A lower bound worked in full for triacetylene (C₆H₂), (4e, 4o)

The model geometry is linear, with these bond lengths in Å: C1–C2, C5–C6 1.21; C2–C3, C4–C5 1.35; C3–C4 1.22; C1–H1, C6–H2 1.05. H is the Coulomb Hamiltonian of 4 electrons in the 4 natural orbitals of a ¹Ag CASSCF/cc-pVDZ solution, with 17 inner orbitals (7 ag, 1 b₂g, 1 b₃g, 6 b₁u, 1 b₂u, 1 b₃u) kept full.

Orbitals (D2h labels; main atomic weights):
1 (b₂u), 2 (b₃u): π(C3–C4); C3/C4 2p 94%
3 (b₂g), 4 (b₃g): π*(C3–C4); C3/C4 2p 90%, C1/C6 2p 9%

With E_pq = Σ_σ a†_pσ a_qσ, and leaving out the constant energy of the nuclei and inner orbitals, H = Σ h_pq E_pq + ½ Σ (pq|rs)(E_pq E_rs − δ_qr E_ps). The integrals below, rounded to whole millihartrees (mEh), define this finite model, whose lower bounds say nothing about the continuum. Those not related to them by permutation symmetry are zero.
h₁₁ = −1717, h₂₂ = −1717, h₃₃ = −1368, h₄₄ = −1368
(11|11) = 460, (22|22) = 460, (33|33) = 485, (44|44) = 485, (11|22) = 424, (11|33) = 428, (11|44) = 460, (22|33) = 460, (22|44) = 428, (33|44) = 448
(12|12) = 18, (13|13) = 13, (14|14) = 133, (23|23) = 133, (24|24) = 13, (34|34) = 18
(12|34) = 16, (13|24) = 13, (14|23) = 107

Enclose its lowest singlet energy E by a trial state and a certificate short enough to check.

Energy bounds are rounded outwards (lower ones down, upper ones up), and floors on eigenvalues and the certificate's constant are rounded down. Gaps come from the printed energies.

The determinant Φ with occupations |2200⟩ has E₀ = 2h₁₁ + 2h₂₂ + (11|11) + (22|22) + 4(11|22) − 2(12|12) = −4288. These orthogonal functions have its spin:
E₃₂E₄₁Φ, with squared norm 4 and coupling to Φ −2(13|24) + 4(14|23) = 402
E₃₂²Φ/2, with coupling to Φ (23|23) = 133, lies −2h₂₂ + 2h₃₃ − (22|22) + (33|33) − 4(11|22) + 4(11|33) + 2(12|12) − 2(13|13) = 749 above it
E₄₁²Φ/2, with coupling to Φ (14|14) = 133
E₃₁²E₄₂²Φ/4, with coupling to Φ 0
On Φ and these, H − E₀ has the lower triangle [0; 402, 4004; 133, 396, 749; 133, 396, 0, 749; 0, 402, 133, 133, 1542]. The coefficients 1, −0.07, −0.13, −0.13, 0.04 give E ≤ −4288 − 68.6402/1.055 ≤ −4353.06. Full CI, which is numerically exact, gives E ≤ −4355.003, so the correlation energy E₀ − E is 67.003 mEh.

On 4 electrons, H is a sum over pairs of K = (h + h′)/3 + v, where h and h′ act on the pair's two electrons and v is their repulsion. A singlet has on average 3 singlet and 3 triplet pairs. Each costs at least K's lowest eigenvalue for its spin (the D condition). The normalized pair 11 has 2×(−1717)/3 + 460 = −684.7, and 12 has (−1717 − 1717)/3 + 424 ± 18. Here are K's blocks, as rounded lower triangles, each with a floor on its eigenvalues that was proved by exact elimination.
Singlet 11, 22, 33, 44: [−684.7; 18.0, −684.7; 13.0, 133.0, −427.0; 133.0, 13.0, 18.0, −427.0] ≥ −750.0
Singlet 12, 34: [−702.7; 120.0, −446.0] ≥ −750.1
Singlet 13, 24: [−587.3; 123.0, −587.3] ≥ −710.4
Singlet 14, 23: [−435.3; 29.0, −435.3] ≥ −464.4
Triplet 12, 34: [−738.7; −94.0, −482.0] ≥ −769.5
Triplet 13, 24: [−613.3; −91.0, −613.3] ≥ −704.4
Triplet 14, 23: [−701.3; 3.0, −701.3] ≥ −704.4
So E ≥ −3×750.1 − 3×769.5 = −4558.8, a gap of 304% of the correlation energy.

Holes give the Q condition. The full shell has the Fock elements F₁₁ = −1717 + 460 + 2×424 − 18 + 2×428 − 13 + 2×460 − 133 = 1203, F₂₂ = −1717 + 460 + 2×424 − 18 + 2×460 − 133 + 2×428 − 13 = 1203, F₃₃ = −1368 + 485 + 2×428 − 13 + 2×460 − 133 + 2×448 − 18 = 1625 and F₄₄ = −1368 + 485 + 2×460 − 133 + 2×428 − 13 + 2×448 − 18 = 1625, and the energy tr(h + F) = −514. Its 4 holes have −F for h and the same repulsion, and form 3 singlet and 3 triplet pairs.
Singlet 11, 22, 33, 44: [−342.0; 18.0, −342.0; 13.0, 133.0, −598.3; 133.0, 13.0, 18.0, −598.3] ≥ −663.8
Singlet 12, 34: [−360.0; 120.0, −617.3] ≥ −664.7
Singlet 13, 24: [−501.7; 123.0, −501.7] ≥ −624.7
Singlet 14, 23: [−349.7; 29.0, −349.7] ≥ −378.7
Triplet 12, 34: [−396.0; −94.0, −653.3] ≥ −684.1
Triplet 13, 24: [−527.7; −91.0, −527.7] ≥ −618.7
Triplet 14, 23: [−615.7; 3.0, −615.7] ≥ −618.7
So E ≥ −514 − 3×664.7 − 3×684.1 = −4560.4, a gap of 307%.

Subtracting squares first does better. Let γ_pq = ⟨E_pq⟩ and Γ_pq,rs = Σ_στ ⟨a†_pσ a†_qτ a_sτ a_rσ⟩ = Γ_qp,sr = Γ_rs,pq in a real state, so that ⟨H⟩ = Σ h_pq γ_pq + ½ Σ (pr|qs) Γ_pq,rs. ‖B‖² is ⟨B†B⟩ summed over any spin components, P†_pq = a†_p↑a†_q↓ + a†_q↑a†_p↓ (one term if p = q), and σ_pq = a†_p σ a_q with Pauli's matrices.
s₁ = ‖E₁₄ + E₂₃ + 0.29E₃₂ + 0.29E₄₁‖² = 0.0841γ₁₁ + 0.0841γ₂₂ + γ₃₃ + γ₄₄ + 1.0841Γ₁₄,₄₁ + 1.0841Γ₂₃,₃₂ + 0.58Γ₁₁,₄₄ + 1.16Γ₁₂,₄₃ + 2.1682Γ₁₃,₄₂ + 0.58Γ₂₂,₃₃
s₂ = ‖P†₁₁ + P†₂₂ + 0.16P†₃₃ + 0.16P†₄₄‖² = 2.0512 − γ₁₁ − γ₂₂ − 0.0256γ₃₃ − 0.0256γ₄₄ + 0.5Γ₁₁,₁₁ + 0.5Γ₂₂,₂₂ + 0.0128Γ₃₃,₃₃ + 0.0128Γ₄₄,₄₄ + Γ₁₁,₂₂ + 0.16Γ₁₁,₃₃ + 0.16Γ₁₁,₄₄ + 0.16Γ₂₂,₃₃ + 0.16Γ₂₂,₄₄ + 0.0256Γ₃₃,₄₄
s₃ = ‖E₁₃ + E₂₄‖² = γ₃₃ + γ₄₄ + Γ₁₃,₃₁ + Γ₂₄,₄₂ + 2Γ₁₄,₃₂
s₄ = ‖σ₁₄ + σ₂₃ − 0.19σ₃₂ − 0.19σ₄₁‖² = 0.1083γ₁₁ + 0.1083γ₂₂ + 3γ₃₃ + 3γ₄₄ − 2.0722Γ₁₄,₁₄ − 1.0361Γ₁₄,₄₁ − 2.0722Γ₂₃,₂₃ − 1.0361Γ₂₃,₃₂ + 1.14Γ₁₁,₄₄ + 1.52Γ₁₂,₃₄ + 0.76Γ₁₂,₄₃ − 4.1444Γ₁₃,₂₄ − 2.0722Γ₁₃,₄₂ + 1.14Γ₂₂,₃₃
s₅ = ‖E₂₃ − E₁₄ + 0.02E₄₁ − 0.02E₃₂‖² = 0.0004γ₁₁ + 0.0004γ₂₂ + γ₃₃ + γ₄₄ + 1.0004Γ₁₄,₄₁ + 1.0004Γ₂₃,₃₂ − 0.04Γ₁₁,₄₄ + 0.08Γ₁₂,₄₃ − 2.0008Γ₁₃,₄₂ − 0.04Γ₂₂,₃₃
s₆ = ‖E₁₂ − E₂₁ + 0.83E₄₃ − 0.83E₃₄‖² = γ₁₁ + γ₂₂ + 0.6889γ₃₃ + 0.6889γ₄₄ + 2Γ₁₂,₂₁ + 1.3778Γ₃₄,₄₃ − 2Γ₁₁,₂₂ + 3.32Γ₁₃,₂₄ − 3.32Γ₁₄,₂₃ − 1.3778Γ₃₃,₄₄
s₇ = ‖E₁₂ + E₂₁ + 0.87E₃₄ + 0.87E₄₃‖² = γ₁₁ + γ₂₂ + 0.7569γ₃₃ + 0.7569γ₄₄ + 2Γ₁₂,₂₁ + 1.5138Γ₃₄,₄₃ + 2Γ₁₁,₂₂ + 3.48Γ₁₃,₂₄ + 3.48Γ₁₄,₂₃ + 1.5138Γ₃₃,₄₄
s₈ = ‖P†₂₂ − P†₁₁ + 0.13P†₃₃ − 0.13P†₄₄‖² = 2.0338 − γ₁₁ − γ₂₂ − 0.0169γ₃₃ − 0.0169γ₄₄ + 0.5Γ₁₁,₁₁ + 0.5Γ₂₂,₂₂ + 0.00845Γ₃₃,₃₃ + 0.00845Γ₄₄,₄₄ − Γ₁₁,₂₂ − 0.13Γ₁₁,₃₃ + 0.13Γ₁₁,₄₄ + 0.13Γ₂₂,₃₃ − 0.13Γ₂₂,₄₄ − 0.0169Γ₃₃,₄₄

In ⟨H⟩ − 166.9s₁ − 57s₂ − 48.3s₃ − 13.8s₄ − 58.7s₅ − 20s₆ − 6s₇ − 12s₈, these coefficients change:
constant: −2.0512×57 − 2.0338×12 ≥ −141.33
γ₁₁: −1717 − 0.0841×166.9 + 57 − 0.1083×13.8 − 0.0004×58.7 − 20 − 6 + 12 ≈ −1689.55
γ₂₂: −1717 − 0.0841×166.9 + 57 − 0.1083×13.8 − 0.0004×58.7 − 20 − 6 + 12 ≈ −1689.55
γ₃₃: −1368 − 166.9 + 0.0256×57 − 48.3 − 3×13.8 − 58.7 − 0.6889×20 − 0.7569×6 + 0.0169×12 ≈ −1699.96
γ₄₄: −1368 − 166.9 + 0.0256×57 − 48.3 − 3×13.8 − 58.7 − 0.6889×20 − 0.7569×6 + 0.0169×12 ≈ −1699.96
Γ₁₁,₁₁: 230 − 0.5×57 − 0.5×12 = 195.5
Γ₁₂,₂₁: 18 − 2×20 − 2×6 = −34
Γ₁₃,₃₁: 13 − 48.3 = −35.3
Γ₁₄,₁₄: 460 + 2.0722×13.8 ≈ 488.6
Γ₁₄,₄₁: 133 − 1.0841×166.9 + 1.0361×13.8 − 1.0004×58.7 ≈ −92.36
Γ₂₂,₂₂: 230 − 0.5×57 − 0.5×12 = 195.5
Γ₂₃,₂₃: 460 + 2.0722×13.8 ≈ 488.6
Γ₂₃,₃₂: 133 − 1.0841×166.9 + 1.0361×13.8 − 1.0004×58.7 ≈ −92.36
Γ₂₄,₄₂: 13 − 48.3 = −35.3
Γ₃₃,₃₃: 242.5 − 0.0128×57 − 0.00845×12 ≈ 241.67
Γ₃₄,₄₃: 18 − 1.3778×20 − 1.5138×6 ≈ −18.64
Γ₄₄,₄₄: 242.5 − 0.0128×57 − 0.00845×12 ≈ 241.67
Γ₁₁,₂₂: 18 − 57 + 2×20 − 2×6 + 12 = 1
Γ₁₁,₃₃: 13 − 0.16×57 + 0.13×12 = 5.44
Γ₁₁,₄₄: 133 − 0.58×166.9 − 0.16×57 − 1.14×13.8 + 0.04×58.7 − 0.13×12 ≈ 12.13
Γ₁₂,₃₄: 26 − 1.52×13.8 ≈ 5.02
Γ₁₂,₄₃: 214 − 1.16×166.9 − 0.76×13.8 − 0.08×58.7 ≈ 5.21
Γ₁₃,₂₄: 32 + 4.1444×13.8 − 3.32×20 − 3.48×6 ≈ 1.91
Γ₁₃,₄₂: 214 − 2.1682×166.9 + 2.0722×13.8 + 2.0008×58.7 ≈ −1.83
Γ₁₄,₂₃: 32 + 3.32×20 − 3.48×6 = 77.52
Γ₁₄,₃₂: 26 − 2×48.3 = −70.6
Γ₂₂,₃₃: 133 − 0.58×166.9 − 0.16×57 − 1.14×13.8 + 0.04×58.7 − 0.13×12 ≈ 12.13
Γ₂₂,₄₄: 13 − 0.16×57 + 0.13×12 = 5.44
Γ₃₃,₄₄: 18 − 0.0256×57 + 1.3778×20 − 1.5138×6 + 0.0169×12 ≈ 35.22
Sharing each, unrounded, among its equal moments gives new integrals, and a new K.
Singlet 11, 22, 33, 44: [−735.37; 1.00, −735.37; 5.44, 12.13, −649.97; 12.13, 5.44, 35.22, −649.97] ≥ −737.24
Singlet 12, 34: [−736.37; 5.12, −703.94] ≥ −737.16
Singlet 13, 24: [−737.14; 0.04, −737.14] ≥ −737.18
Singlet 14, 23: [−733.60; 3.46, −733.60] ≥ −737.07
Triplet 12, 34: [−668.37; −0.09, −666.67] ≥ −668.38
Triplet 13, 24: [−666.54; 1.87, −666.54] ≥ −668.41
Triplet 14, 23: [−548.88; 74.06, −548.88] ≥ −622.94
So E ≥ −141.33 − 3×737.24 − 3×668.41 = −4358.28, a gap of 4.9%, and with the short trial state −4358.28 ≤ E ≤ −4353.06.

What each square buys, with the weights optimized afresh each time:
square | E ≥ with those up to it | E ≥ with all but it
s₁ | −4392.5 | −4540.4
s₂ | −4367.3 | −4387.7
s₃ | −4366.1 | −4363.5
s₄ | −4364.0 | −4363.3
s₅ | −4362.4 | −4363.9
s₆ | −4359.9 | −4362.0
s₇ | −4358.7 | −4359.9
s₈ | −4357.8 | −4358.7

A semidefinite program over all squares of aa, a†a† and a†a (DQG) certifies −4357.12 (a gap of 3.2%, in 0.07 s). Adding T1 and T2′, the sums of two squares of cubic operators whose three-electron terms cancel, gives −4355.627 (a gap of 0.93%, in 0.2 s).